Bounds on the lowest ²Σ⁺ and ⁴Σ⁺ levels of three electrons on three charges 5/4 (line with spacings R and 3R/2, R = 2.5 bohr)

Three electrons move in the continuum around fixed point charges: X(1), X(2) and X(3) lie on a line in that order, with spacings R and 3R/2, where R = 2.5. In atomic units Ĥ = h₁ + h₂ + h₃ + 1/r₁₂ + 1/r₁₃ + 1/r₂₃, with h = −∇²/2 − (5/4)/r_X(1) − (5/4)/r_X(2) − (5/4)/r_X(3). Energies omit the Coulomb energy among the centres, (25/16)/2.5 + (25/16)/3.75 + (25/16)/6.25 ≈ 1.292. The point group is C∞v, of whose rotations about the z axis only multiples of 45° are used to sort the states. In each of the sectors ²Σ⁺ (totally symmetric) and ⁴Σ⁺, the levels are E₀ ≤ E₁ ≤ …, with each multiplet counted once. Enclose E₀.

Bounds are rounded outwards (lower ones and ρ down, upper ones up). Percentage gaps come from the printed numbers.

The simplest bound unites the centres. With the hydrogen-like g_A = −∇²/2 − 3.75/r_A, h = (1/3)g_X(1) + (1/3)g_X(2) + (1/3)g_X(3), so dropping the repulsion and filling each g's shells gives at least −15.8203125 for doublets (1s² 2s) and −10.546875 for quartets (1s 2s 2p). The states of h below −0.442 are counted by the eigenvalues above 1 of its Birman–Schwinger kernel. Expanding that in 1155 Sturmians, with a bound on the rest, shows that eigenvalue number 18 is at most 0.973, so there are only 17: 7×σ + 4×π + δ. Gaussian orbitals |i⟩ approximate those, and 5×σ + 3×π + δ more allow for correlation. Bounds on their residuals prove h ≥ Σ eᵢ|i⟩⟨i| − 0.442(1 − P), where P projects on all 30. These are the main ones used below, with their radius about the centre of charge, their mean inverse distance from each kind of centre (which shows where they sit) and their e:

orbital | √⟨r²⟩ | ⟨1/r_X(1)⟩ | ⟨1/r_X(2)⟩ | ⟨1/r_X(3)⟩ | e
1σ | 1.94 | 0.66 | 1.04 | 0.24 | −1.6713
2σ | 2.90 | 0.84 | 0.56 | 0.44 | −1.3793
3σ | 3.30 | 0.38 | 0.44 | 1.00 | −1.2982
1π | 2.99 | 0.35 | 0.44 | 0.23 | −0.8539
4σ | 3.4 | 0.27 | 0.45 | 0.39 | −0.7510
5σ | 3.7 | 0.39 | 0.38 | 0.26 | −0.6637
1δ | 4.5 | 0.23 | 0.27 | 0.20 | −0.5368

Without repulsion a configuration has its bare energy, the sum of its e. Bazley's projection restores part of the repulsion: by Cauchy–Schwarz, 1/r₁₂ is at least the operator that is (Q r₁₂ Q)⁻¹ on a set Q of orbital pairs and 0 elsewhere. One use of it is to split Ĥ into pairs, as half the sum of hᵢ + hⱼ + 2/rᵢⱼ. Each term is then above −2.567 (³Σ⁺) as a triplet and −2.570 (¹Σ⁺) as a singlet. That gives (3/4)(−2.567 − 2.570) ≥ −3.853 for doublets, which have on average 3/2 pairs of each kind, and (3/2)(−2.567) ≥ −3.851 for quartets, whose three pairs are all triplets. With the three projected repulsions kept together, a state with an electron outside P is only known to lie above the other two electrons' bound plus that electron's −0.442. That is a ceiling on the bounds, at −2.827 − 0.442 = −3.269 for doublets and −2.778 − 0.442 = −3.220 for quartets. With all pairs in Q, the sectors with the lowest bounds are:

sector | lowest configuration | bare | configurations | E₀ ≥
²Σ⁺ | (1σ)² 2σ | −1.6713 − 1.6713 − 1.3793 = −4.7219 | 1306 | −3.689
²Π | (1σ)² 1π | −1.6713 − 1.6713 − 0.8539 = −4.1965 | 1743 | ceiling
²Δ | (1σ)² 1δ | −1.6713 − 1.6713 − 0.5368 = −3.8794 | 1082 | ceiling
²Σ⁻ | 1σ (1π)² | −1.6713 − 0.8539 − 0.8539 = −3.3791 | 734 | ceiling
⁴Σ⁺ | 1σ 2σ 3σ | −1.6713 − 1.3793 − 1.2982 = −4.3488 | 526 | −3.540
⁴Π | 1σ 2σ 1π | −1.6713 − 1.3793 − 0.8539 = −3.9045 | 805 | ceiling
⁴Δ | 1σ 2σ 1δ | −1.6713 − 1.3793 − 0.5368 = −3.5874 | 484 | ceiling
⁴Σ⁻ | 1σ (1π)² | −1.6713 − 0.8539 − 0.8539 = −3.3791 | 414 | ceiling

The next bare energies in ²Σ⁺ are (1σ)² 3σ at −4.6408, 1σ (2σ)² at −4.4299 and 1σ 2σ 3σ at −4.3488. The next bare energies in ⁴Σ⁺ are 1σ 2σ 4σ at −3.8016, 1σ 3σ 4σ at −3.7205 and 1σ 2σ 5σ at −3.7143. With Q limited to pairs of the lowest orbitals (25 s in all), the ceiling and the first two levels' bounds are:

orbitals | ²Σ⁺ ceiling | E₀ ≥ | E₁ ≥ | ⁴Σ⁺ ceiling | E₀ ≥ | E₁ ≥
2 | −3.412 | −4.268 | −4.141 | −3.412 | −4.053 | −3.721
3 | −3.291 | −3.728 | −3.600 | −3.226 | −3.580 | −3.535
5 | −3.289 | −3.725 | −3.598 | −3.226 | −3.580 | −3.535
8 | −3.283 | −3.715 | −3.584 | −3.224 | −3.569 | −3.446
11 | −3.282 | −3.710 | −3.574 | −3.222 | −3.558 | ceiling
17 | −3.281 | −3.709 | −3.573 | −3.222 | −3.557 | ceiling
23 | −3.276 | −3.700 | −3.566 | −3.221 | −3.551 | ceiling
30 | −3.269 | −3.689 | −3.556 | −3.220 | −3.540 | ceiling

For a normalized ψ of K symmetrized correlated Gaussians, λ = ⟨Ĥ⟩ is an upper bound and r = (Ĥ − λ)ψ is the residual. If λ < ρ ≤ E₁, then (Ĥ − E₀)(Ĥ − ρ) ≥ 0, which gives Temple's E₀ ≥ λ − ‖r‖²/(ρ − λ). Even with half its kinetic energy, h is certified to stay above −2.8. So with T the electrons' kinetic energy and any s > 0, Ĥ + c ≥ (T + s)/2 for c = 8.4 + s/2. Dividing the product by Ĥ + c discounts the residual's short wavelengths, and gives the weighted bound E₀ ≥ λ − μ(ρ + c)/(ρ − λ) for a certified μ ≥ 2⟨r|(T + s)⁻¹|r⟩. Both norms are rounded up far enough to cover the rounding of λ.

²Σ⁺ has ρ = −3.556, s = 2 and c = 9.4:

K | λ | ‖r‖² | μ | Temple's bound | weighted bound | seconds
4 | −3.571 | 2.02 | 0.147 | −138.3 | −60.843 | 0.1
8 | −3.627 | 1.61 | 0.0727 | −26.4 | −9.611 | 0.3
16 | −3.654 | 1.10 | 0.0271 | −14.9 | −5.271 | 0.8
32 | −3.666 | 0.733 | 0.0106 | −10.33 | −4.230 | 2.0
64 | −3.670 | 0.430 | 0.00317 | −7.45 | −3.833 | 7.3
128 | −3.6717 | 0.246 | 0.000942 | −5.80 | −3.7193 | 23
256 | −3.67206 | 0.125 | 0.000199 | −4.75 | −3.68209 | 88

In the last row ρ − λ = 0.11606, so the weighted bound subtracts 0.000199·5.844/0.11606 ≤ 0.01003.

⁴Σ⁺ has ρ = −3.22, s = 2 and c = 9.4:

K | λ | ‖r‖² | μ | Temple's bound | weighted bound | seconds
4 | −3.451 | 2.18 | 0.125 | −12.89 | −6.796 | 0.1
8 | −3.499 | 1.54 | 0.0488 | −9.02 | −4.580 | 0.3
16 | −3.520 | 1.09 | 0.0207 | −7.16 | −3.947 | 0.7
32 | −3.528 | 0.709 | 0.00637 | −5.83 | −3.656 | 2.2
64 | −3.5315 | 0.332 | 0.00156 | −4.60 | −3.5625 | 6.8
128 | −3.53210 | 0.199 | 0.000346 | −4.170 | −3.53896 | 24
256 | −3.53224 | 0.0881 | 6.80×10⁻⁵ | −3.815 | −3.53359 | 92

In the last row ρ − λ = 0.31224, so the weighted bound subtracts 6.80×10⁻⁵·6.18/0.31224 ≤ 0.00135.

Here are the lower bounds together. In brackets is each one's gap to the best upper bound, relative to the ionization energy (the ion's ground energy, from a separate trial function, less this level's upper bound: −2.817 + 3.672 = 0.855 for ²Σ⁺) and the mean electron repulsion (0.791 for ⁴Σ⁺).

method | ²Σ⁺ | ⁴Σ⁺
united centres | −15.821 (1421%) | −10.547 (887%)
bare | −4.7219 (123%) | −4.3488 (103%)
pairs | −3.853 (21%) | −3.851 (40%)
Bazley, 30 orbitals | −3.689 (2.0%) | −3.540 (0.98%)
Temple | −4.75 (126%) | −3.815 (36%)
weighted | −3.68209 (1.2%) | −3.53359 (0.17%)
E₀ ∈ | [−3.68209, −3.67206] | [−3.53359, −3.53224]

⁴Σ⁺ − ²Σ⁺ is in [0.13847, 0.14985], and the first row whose bound on ⁴Σ⁺ proves that order is "Bazley, 30 orbitals". Adding at most 1.292 for the centres puts ²Σ⁺ below −2.380, at least 0.036 below separated centres with one 1s electron on a charge 5/4, one 1s electron on another charge 5/4 and one 1s electron on another charge 5/4 (−25/32 − 25/32 − 25/32 = −2.34375), which is not the only way to break up. Adding at least 1.291 for the centres puts ⁴Σ⁺ above −2.243, at least 0.100 above separated centres with one 1s electron on a charge 5/4, one 1s electron on another charge 5/4 and one 1s electron on another charge 5/4. The lowest doublet is ²Σ⁺, as the same methods give at least −3.269 in every other sector. The lowest quartet is ⁴Σ⁺, as the same methods give at least −3.220 in every other sector. The last trial functions have these means, which are not bounds (Σ runs over the electrons or their pairs, and equivalent centres are averaged):

state | kinetic energy | r₁₂ | Σ1/rᵢⱼ | Σ1/r_X(1) | Σ1/r_X(2) | Σ1/r_X(3)
²Σ⁺ | 2.148 | 4.34 | 0.884 | 1.775 | 1.919 | 1.669
⁴Σ⁺ | 2.533 | 4.52 | 0.791 | 1.840 | 1.955 | 1.690